Rydberg blockade on a 21-site patch of the kagome lattice, at detuning Δ = 3

21 atoms sit on a triangular grid of spacing 1 (dots are empty):
 .   1   2   3   4   .
   .   5   .   6   .
 7   8   9  10  11  12
  13   .  14   .  15
16  17  18  19  20  21
A radius of 2.3 blockades 92 pairs. No such pair may be doubly excited. In units of half the Rabi frequency, H = −Σ σˣᵢ − Δk on the allowed configurations, where k counts excited atoms and Δ = 3. Bound the lowest energy E₀.

Bounds, including those on Hψ/ψ, ⟨k⟩ and the cliques' levels, are rounded outwards (lower ones down, upper ones up) unless marked ≈. Widths come from the printed bounds.

Keeping the blockade only inside the cliques {1,2,3,5}, {4,6,10,11,12}, {7,16}, {8,9,13,14,17,18}, {15,19,20,21} enlarges the space, which can only lower the energy. Each clique is then a superatom whose drive grows as √size, with lowest level −(3 + √(9 + 4×6))/2 > −4.373, −(3 + √(9 + 4×5))/2 > −4.193, −(3 + √(9 + 4×4))/2 = −4 and −(3 + √(9 + 4×2))/2 > −3.562, so E₀ ≥ −4.373 − 4.193 − 2×4 − 3.562 = −20.128.

Off-diagonal elements are ≤ 0, so E₀ ≥ min Hψ/ψ for any ψ > 0 (Barta). The N(k) configurations with k excitations leave at most F(k) atoms free to be excited. Take ψ = 0.96ᵏ. Then Hψ/ψ (last column) is lowest for an excited set that leaves the most free:
k | N | such a set | its free atoms | F | −k/0.96 − 3k − 0.96F ≥
0 | 1 | {} | {1…21} | 21 | −20.16
1 | 21 | {16} | {1…6,9,10,11,12,14,15,19,20,21} | 15 | −18.45
2 | 118 | {1,16} | {4,6,10,11,12,14,15,19,20,21} | 10 | −17.69
3 | 199 | {1,4,16} | {14,15,19,20,21} | 5 | −16.93
4 | 71 | {1,4,14,16} | {21} | 1 | −17.13
5 | 1 | {1,4,14,16,21} | {} | 0 | −20.21
So this ψ gives E₀ ≥ −20.21. From above, ψ = 40ᵏ weights the rows by N×1600ᵏ, mostly k = 4 (4.2%) and k = 5 (95.7%). The unrounded weights give ⟨k⟩ ≥ 4.957, so E₀ ≤ −(3 + 2/40)⟨k⟩ ≤ −15.11.

Now let ψ be any function of k. Barta gives E₀ ≥ −17.62 if every ratio r(k) = ψ(k+1)/ψ(k) has F(k)r(k) ≤ 17.62 − 3k − k/r(k−1). Rounding each down:
  r(0) = 17.62/21 → 0.839
  r(1) = (17.62 − 3 − 1/0.839)/15 → 0.895
  r(2) = (17.62 − 6 − 2/0.895)/10 → 0.938
  r(3) = (17.62 − 9 − 3/0.938)/5 → 1.084
  r(4) = (17.62 − 12 − 4/1.084)/1 → 1.929
and finally 17.62 − 15 − 5/1.929 ≈ 0.028 ≥ 0. This is a tridiagonal eigenproblem with squared off-diagonals (k+1)F(k) = 21, 30, 30, 20, 5. Rayleigh's upper bound replaces F(k) by its mean (k+1)N(k+1)/N(k), giving 21, 2²×118/21 ≈ 22.5, 3²×199/118 ≈ 15.2, 4²×71/199 ≈ 5.71, 5²×1/71 ≈ 0.352.

Or each excited atom brings its own factor:
atoms | neighbours | factor | true occupation ≈
16, 21 | 16: {7,8,13,17,18} | 1.68 | 0.91
1, 4 | 1: {2,3,5,7,8,9} | 1.75 | 0.91
7, 12 | 7: {1,5,8,9,13,16,17} | 0.7 | 0.001
2, 3 | 2: {1,3,4,5,6,8,9,10} | 0.7 | 0.001
13, 15 | 13: {5,7,8,9,14,16,17,18} | 0.6 | 0.001
17, 20 | 17: {7,8,9,13,14,16,18,19} | 0.6 | 0.001
18, 19 | 18: {8,9,10,13,14,16,17,19,20} | 0.7 | 0.001
5, 6 | 5: {1,2,3,6…10,13,14} | 0.49 | 0.001
8, 11 | 8: {1,2,5,7,9,10,13,14,16,17,18} | 0.6 | <0.0001
14 | 14: {5,6,8,9,10,11,13,15,17,18,19,20} | 1.65 | 0.89
9, 10 | 9: {1,2,3,5,6,7,8,10,11,13,14,17,18,19} | 0.32 | 0.001
Of the 411 configurations, none is worse than the first of these three:
  {4,9,16,20} excited, none free: −12 − 1/1.75 − 1/0.32 − 1/1.68 − 1/0.6 ≥ −17.959
  {4,9,15,16} excited, none free: −12 − 1/1.75 − 1/0.32 − 1/0.6 − 1/1.68 ≥ −17.959
  {2,7,15,18} excited, none free: −12 − 3/0.7 − 1/0.6 ≥ −17.953
So E₀ ≥ −17.959, against −20.21 with one factor.

Barta's and Rayleigh's bounds, each optimized separately, with parameters counted after symmetry and widths relative to the 1.5489 that driving provably gains below −15:
  ψ(k), from the two tridiagonal eigenvalues (5 parameters): [−17.6111, −15.1965], 156%
  a factor per excited atom (11 parameters): [−17.9413, −16.5449], 90%
  × a function of k (15 parameters): [−16.8218, −16.5468], 18%
  × a factor per free atom (26 parameters): [−16.6009, −16.5486], 3.4%
  × pair factors at distance 2 in the blockade graph (69 parameters, 0.2 s): [−16.5605, −16.5487], 0.76%
  eigenvector (all 411 configurations): [−16.5490, −16.5489]

With 69 parameters, the ψ found by minimizing ⟨H⟩ has min Hψ/ψ ≈ −18.52, while Barta's best ψ has ⟨H⟩ ≈ −16.5442.

Eigenvectors also give E₀ ≥ −15.4273 at Δ = 2.75 and −17.6899 at 3.25. By concavity in Δ, the ground state's ⟨k⟩ lies between 4(16.5489 − 15.4273) = 4.4864 and 4(17.6899 − 16.5489) = 4.564. So a measurement finds the one maximum independent set with probability ≥ ⟨k⟩ − 4 ≥ 0.4864 (numerically 0.62).